Is there a bond in the 11mδ state of FH⁹⁺?

An electron in ℝ³ has H = −½Δ − 9/r_A − 1/r_B in atomic units, with A and B fixed R apart. In ξ = (r_A+r_B)/R and η = (r_B−r_A)/R, the level that becomes 11m in the united atom, 11mδ, has axial angular momentum m = 2, one node in ξ and 7 nodes in η. With its energy E(R), does W = E + 9/R have a well, or dip under its limit at infinite R?

Bounds are rounded outwards (lower ones down, upper ones up), with distances after "good to" rounded up. The percentage and the limit on t come from the printed numbers, and are rounded down.

The levels 4dδ, 5fδ, … differ only in η nodes and never cross. At large R the first 7 go to A's n = 4 to 10, so 11mδ ends at −81/242 on A, with n = 11 and parabolic numbers n₁ = 1, n₂ = 7. There W ≈ −0.3347 + 8/R − 11/R² − 1936/(27R³) (uncertified), which repels at long range through the charges 1 and 8 of the fragments.

With E = −2p²/R², 2r_Ar_B(H−E) is the sum of X = −∂(ξ²−1)∂ + 4/(ξ²−1) + p²(ξ²−1) − 10Rξ on ξ > 1 and Y = −∂(1−η²)∂ + 4/(1−η²) + p²(1−η²) − 8Rη on |η| < 1. X's second eigenvalue α and Y's eighth β grow with p and cancel at the level, so 11mδ lies above a trial energy exactly when α + β > 0 there. On Laguerre and Legendre series, X and Y are diagonal plus a sum of squares. Dropping the squares beyond a cut gives exact floors under α and β, and zeroing the coefficients beyond it gives ceilings. At R = 31, cuts at N Laguerre and L Legendre terms give:
N | L | W ≥ | W ≤ | above −81/242?
3 | 13 | −0.591 | −0.007 | undecided
3 | 15 | −0.377 | −0.035 | undecided
3 | 17 | −0.272 | −0.059 | yes
4 | 19 | −0.141 | −0.079 | yes
4 | 21 | −0.102 | −0.087 | yes
5 | 24 | −0.090 | −0.089 | yes

By the virial theorem the product RE falls as R grows, with slope −⟨−½Δ⟩. So a floor under E at R keeps W ≥ −81/242 inwards as far as (RE + 9)/(−81/242). From R = 100:
E(100) ≥ −0.346, so RW ≥ 100×(−0.346) + 9 = −25.6, good to 77.
E(77) ≥ −0.35, so RW ≥ 77×(−0.35) + 9 = −17.95, good to 54.
E(54) ≥ −0.358, so RW ≥ 54×(−0.358) + 9 = −10.332, good to 31.
E(31) ≥ −0.381, so RW ≥ 31×(−0.381) + 9 = −2.811, good to 9.
E(9) ≥ −0.428, so RW ≥ 9×(−0.428) + 9 = 5.148, which isn't negative.
These 5 steps (60 ms) prove W ≥ −81/242 for all R ≤ 100. They exclude neither a well above −81/242 nor one beyond 100. The 8/R alone would allow steps of 8/(81/242) ≈ 23.9; the first is 23, and the shortest but the last 22.

At R = 31, E ≤ −0.3800 lies at least 0.0452 under −81/242, which is at least 15.5% of the repulsion 9/31. Multiplying both charges by t and dividing R by t multiplies E by t² and the repulsion by t³, so 11mδ would dip under its limit for t < 0.155.